At which order in the interaction does each density-matrix bound fail? HBeNH₂, (6e, 7o)

The model geometry is planar C2v, with these bond lengths in Å: Be–N 1.51; Be–H1 1.34; N–H2, N–H3 1.01. Angles: N–Be–H1 180°, H2–N–Be 125°. H is the Coulomb Hamiltonian of 6 electrons in the 7 active orbitals of a ¹A₁ CASSCF/cc-pVDZ solution, with 4 inner orbitals (4 a₁) kept full. The orbitals listed are the canonical Hartree–Fock orbitals of this H. This finite model is defined by its integrals in double precision, and its lower bounds say nothing about the continuum.

Orbitals (C2v labels; main atomic weights; outer means beyond the valence shells):
1 (a₁): σ(N–H); N 2p 47%, H2/H3 1s 35%
2 (b₂): σ(N–H); N 2p 61%, H2/H3 1s 39%
3 (b₁): N 2pπ
4 (b₁): partly outer N p
5 (a₁): σ*(N–H); H2/H3 1s 57%, N 2p 19%
6 (b₂): σ*(N–H); H2/H3 1s 43%, N 2p 29%, non-valence 22%
7 (b₂): partly outer N p

The determinant Φ with occupations |2220000⟩ lies at −70.8607 hartree. E is H's lowest singlet eigenvalue, in millihartree (mEh) from there, and −E will be called the correlation energy. Now let F be Φ's Fock operator and H(λ) = F + λ(H − F), with integrals again in double precision. E(λ) is its lowest singlet eigenvalue minus ⟨Φ|H(λ)|Φ⟩. How do the lower bounds on E(λ)/λ² depend on λ?

Energy bounds are rounded outwards (lower ones down, upper ones up). The gaps and percentages that follow come from the printed numbers.

⟨H⟩ is linear in the one- and two-electron density matrices (the moments), so its minimum under conditions that every state obeys is a lower bound, here certified in interval arithmetic. The minimizing moments are called the optimum. With annihilators a, occupations n = a†a and their total N, ⟨B†B⟩ ≥ 0 for any linear combination B of monomials aa (D), a†a† (Q) or a†a (G). For aaa (T1) or a†aa (T2), the three-electron terms cancel in ⟨B†B + BB†⟩ ≥ 0. The moments are spin-invariant, and obey the sum rules ⟨X(N − 6)⟩ = ⟨XS_z⟩ = 0 for X = 1 or a†a.

The orbital energies are −802, −633, −394, 719, 743, 746, 833 mEh. As λ → 0, E/λ² tends to the MP2 energy. In it, moving electrons i,j → a,b gives −c(x² + y² − xy)/Δ, with the repulsion integrals x = (i,a|j,b) and y = (i,b|j,a), the rise Δ in orbital energies, and c = 1, 2 or 4 orderings of the indices. The largest terms are:
1,3 → 4,5: (1,4|3,5) = −22 and (1,5|3,4) = −98, so −4×(22² + 98² − 22×98)/2658 = −11.9
2,3 → 4,7: (2,4|3,7) = 11 and (2,7|3,4) = 91, so −4×(11² + 91² − 11×91)/2579 = −11.5
1,2 → 5,7: (1,5|2,7) = −94 and (1,7|2,5) = −20, so −4×(94² + 20² − 94×20)/3011 = −9.8
3,3 → 4,4: (3,4|3,4) = 140, so −140²/2226 = −8.8
1,1 → 5,5: (1,5|1,5) = 153, so −153²/3090 = −7.6
1,2 → 5,6: (1,5|2,6) = 65 and (1,6|2,5) = 50, so −4×(65² + 50² − 65×50)/2924 = −4.8
2,2 → 6,6: (2,6|2,6) = 112, so −112²/2758 = −4.5
From unrounded integrals, all terms add up to −69.38 (uncertified).

Bounds on E/λ², from above by the numerically exact full-CI state Ψ, with each gap as a share of that correlation energy. Pauli caps each spin orbital at one electron, and – was not solved.
λ | weight of Φ | upper | D+Pauli | DQ | DG | DQG | DQG+T1 | DQG+T1+T2
1/32 | 0.99998 | −69.630 | −15673 (22409%) | −305 (338%) | −75.40 (8.3%) | −72.75 (4.5%) | −70.402 (1.1%) | –
1/16 | 0.99990 | −69.880 | −8008 (11360%) | −307 (339%) | −75.72 (8.4%) | −73.04 (4.5%) | −70.656 (1.1%) | –
1/8 | 0.9996 | −70.3942 | −4181 (5839%) | −312 (343%) | −76.39 (8.5%) | −73.65 (4.6%) | −71.182 (1.1%) | −70.3948 (0.00085%)
1/4 | 0.9983 | −71.4797 | −2280 (3090%) | −323 (352%) | −77.82 (8.9%) | −74.98 (4.9%) | −72.314 (1.2%) | −71.4833 (0.0050%)
1/2 | 0.9927 | −73.9258 | −1357 (1736%) | −345 (367%) | −81.12 (9.7%) | −78.14 (5.7%) | −74.947 (1.4%) | −73.9509 (0.034%)
1 | 0.965 | −80.4365 | −970 (1106%) | −401 (399%) | −90.10 (12%) | −87.14 (8.3%) | −82.337 (2.4%) | −80.6294 (0.24%)
2 | 0.668 | −113.63 | −917 (707%) | −600 (428%) | −131.30 (16%) | −129.06 (14%) | −120.41 (6.0%) | −115.72 (1.8%)
−1/2 | 0.9942 | −65.9273 | −2037 (2990%) | −270 (310%) | −70.93 (7.6%) | −68.72 (4.2%) | −66.856 (1.4%) | −65.9410 (0.021%)
−1 | 0.979 | −63.1191 | −1200 (1801%) | −244.4 (287%) | −67.94 (7.6%) | −66.14 (4.8%) | −64.527 (2.2%) | −63.2011 (0.13%)
seconds at λ = 1 | – | – | 0.02 | 0.03 | 0.05 | 0.05 | 0.1 | 0.5

If a gap in E goes as λᵖ, then doubling λ multiplies the gap in E/λ² by 2ᵖ⁻².
conditions | λ | p
D+Pauli | 1/32 to 1/16 | 2 + log₂(7938.12/15603.37) = 1.0
DQ | 1/32 to 1/16 | 2 + log₂(237.12/235.37) = 2.0
DG | 1/32 to 1/16 | 2 + log₂(5.84/5.77) = 2.0
DQG | 1/32 to 1/16 | 2 + log₂(3.16/3.12) = 2.0
DQG+T1 | 1/32 to 1/16 | 2 + log₂(0.776/0.772) = 2.0
DQG+T1+T2 | 1/4 to 1/2 | 2 + log₂(0.0251/0.0036) = 4.8
To judge by these couplings: D+Pauli fails already at first order; DQ, DG, DQG and DQG+T1 get the second-order (MP2) term wrong; DQG+T1+T2 has an error that falls much faster than λ².

An eigenvalue is the least value of a condition's mean square over B with coefficients of norm 1. These are uncertified, like the moments below (– if above −10⁻⁵).
λ | 1/8 | 1/4 | 1/2 | 1 | 2 | −1/2 | −1
G at the DQ optimum | −0.014 | −0.056 | −0.22 | −0.78 | −2.0 | −0.14 | −0.36
T1 at the DQG optimum | −0.00004 | −0.00014 | −0.00065 | −0.0039 | −0.034 | −0.00026 | −0.00080
T2 at the DQG optimum | −0.00005 | −0.00021 | −0.00098 | −0.0057 | −0.053 | −0.00050 | −0.0015

At λ = 1/4, the DQ optimum violates G, for example on orbitals 1 [σ(N–H)], 3 [N 2pπ], 4 [partly outer N p] and 5 [σ*(N–H)]. Take B₁ = a†₄↑a₃↑, B₂ = a†₁↑a₅↑ and B₃ = a†₃↓a₄↓.
rounded mean of | Ψ | DQ
B₁†B₁ = n₃↑(1−n₄↑) = n₃↑ − n₃↑n₄↑ | 0.9994 | 0.9972
B₂†B₂ = (1−n₁↑)n₅↑ = n₅↑ − n₁↑n₅↑ | 0.0004 | 0.0026
B₃†B₃ = (1−n₃↓)n₄↓ = n₄↓ − n₃↓n₄↓ | 0.0006 | 0.0026
B₁†B₂ = a†₃↑a₄↑a†₁↑a₅↑ = −a†₁↑a†₃↑a₅↑a₄↑ | 0.0069 | 0.0510
B₁†B₃ = a†₃↑a₄↑a†₃↓a₄↓ = a†₃↑a†₃↓a₄↓a₄↑ | −0.0164 | −0.0550
B₂†B₃ = a†₅↑a₁↑a†₃↓a₄↓ = −a†₃↓a†₅↑a₄↓a₁↑ | −0.0003 | 0.0000
For B = B₁ − 6B₂ + 7B₃, the last column gives ⟨B†B⟩ = 0.9972 + 36×0.0026 + 49×0.0026 − 12×0.0510 − 14×0.0550 − 84×0.0000 = −0.1638, against 0.7560 in Ψ.

At λ = 1/4, the DQG optimum violates T1, for example on orbitals 2 [σ(N–H)], 3 [N 2pπ], 4 [partly outer N p], 6 [σ*(N–H)] and 7 [partly outer N p]. Take B₁ = a₇↑a₆↑a₄↓ and B₂ = a₆↑a₃↓a₂↑ (braces are anticommutators).
rounded mean of | Ψ | DQG
{B₁†, B₁} = n₄↓n₆↑n₇↑ + (1−n₄↓)(1−n₆↑)(1−n₇↑) = 1 − n₄↓ − n₆↑ − n₇↑ + n₄↓n₆↑ + n₄↓n₇↑ + n₆↑n₇↑ | 0.99892 | 0.99901
{B₂†, B₂} = n₂↑n₃↓n₆↑ + (1−n₂↑)(1−n₃↓)(1−n₆↑) | 0.00014 | 0.00006
{B₁†, B₂} = −[n₆↑ + (1−n₆↑)]a†₄↓a†₇↑a₃↓a₂↑ = −a†₄↓a†₇↑a₃↓a₂↑ | −0.00888 | −0.01027
In the last column the cross term's size exceeds the Cauchy–Schwarz limit √(0.99901×0.00006) = 0.00774. For B = B₁ + 68B₂, ⟨B†B + BB†⟩ = 0.99901 + 4624×0.00006 − 136×0.01027 = −0.12027, against 0.43860 in Ψ.

At λ = 1/4, the DQG optimum violates T2, for example on orbitals 1, 2 [σ(N–H)] and 5 [σ*(N–H)]. Take B₁ = a†₁↓a₅↑a₂↑ and B₂ = a†₂↓a₅↑a₁↑.
rounded mean of | Ψ | DQG
{B₁†, B₁} = (1−n₁↓)n₂↑n₅↑ + n₁↓(1−n₂↑)(1−n₅↑) = n₁↓ − n₁↓n₂↑ − n₁↓n₅↑ + n₂↑n₅↑ | 0.00056 | 0.00049
{B₂†, B₂} = n₁↑(1−n₂↓)n₅↑ + (1−n₁↑)n₂↓(1−n₅↑) | 0.00009 | 0.00001
{B₁†, B₂} = −[n₅↑ + (1−n₅↑)]a†₂↑a†₂↓a₁↓a₁↑ = −a†₂↑a†₂↓a₁↓a₁↑ | −0.00017 | −0.00015
In the last column the cross term's size exceeds the Cauchy–Schwarz limit √(0.00049×0.00001) = 0.00007. For B = B₁ + 3B₂, ⟨B†B + BB†⟩ = 0.00049 + 9×0.00001 − 6×0.00015 = −0.00032, against 0.00035 in Ψ.

At λ = 2, the DQ optimum violates G, for example on orbitals 1 [σ(N–H)], 3 [N 2pπ], 4 [partly outer N p] and 5 [σ*(N–H)]. Take B₁ = a†₁↑a₃↑ and B₂ = a†₅↓a₄↓.
rounded mean of | Ψ | DQ
B₁†B₁ = (1−n₁↑)n₃↑ = n₃↑ − n₁↑n₃↑ | 0.111 | −0.011
B₂†B₂ = n₄↓(1−n₅↓) = n₄↓ − n₄↓n₅↓ | 0.104 | −0.015
B₁†B₂ = a†₃↑a₁↑a†₅↓a₄↓ = a†₃↑a†₅↓a₄↓a₁↑ | 0.067 | 0.473
The last column's −0.015 for B₂ is already impossible, and the cross term makes it worse. For B = B₁ − B₂, ⟨B†B⟩ = −0.011 − 0.015 − 2×0.473 = −0.972, against 0.081 in Ψ.

At λ = −1, the DG optimum violates Q, for example on orbitals 1 [σ(N–H)], 3 [N 2pπ] and 4 [partly outer N p]. Take B₁ = a†₄↑a†₄↓, B₂ = a†₃↑a†₃↓ and B₃ = a†₁↑a†₁↓.
rounded mean of | Ψ | DG
B₁†B₁ = (1−n₄↑)(1−n₄↓) = 1 − n₄↑ − n₄↓ + n₄↑n₄↓ | 0.9877 | 0.9878
B₂†B₂ = (1−n₃↑)(1−n₃↓) = 1 − n₃↑ − n₃↓ + n₃↑n₃↓ | 0.0031 | 0.0036
B₃†B₃ = (1−n₁↑)(1−n₁↓) = 1 − n₁↑ − n₁↓ + n₁↑n₁↓ | 0.0023 | 0.0024
B₁†B₂ = a₄↓a₄↑a†₃↑a†₃↓ = a†₃↑a†₃↓a₄↓a₄↑ | 0.0545 | 0.0604
B₁†B₃ = a₄↓a₄↑a†₁↑a†₁↓ = a†₁↑a†₁↓a₄↓a₄↑ | 0.0060 | 0.0240
B₂†B₃ = a₃↓a₃↑a†₁↑a†₁↓ = a†₁↑a†₁↓a₃↓a₃↑ | 0.0008 | −0.0004
For B = B₁ − 10B₂ − 6B₃, the last column gives ⟨B†B⟩ = 0.9878 + 100×0.0036 + 36×0.0024 − 20×0.0604 − 12×0.0240 − 120×0.0004 = −0.1098, against 0.3145 in Ψ.

The DQ gap is 33 times the DG gap with repulsion (λ = 1), and 38 times it with attraction (λ = −1).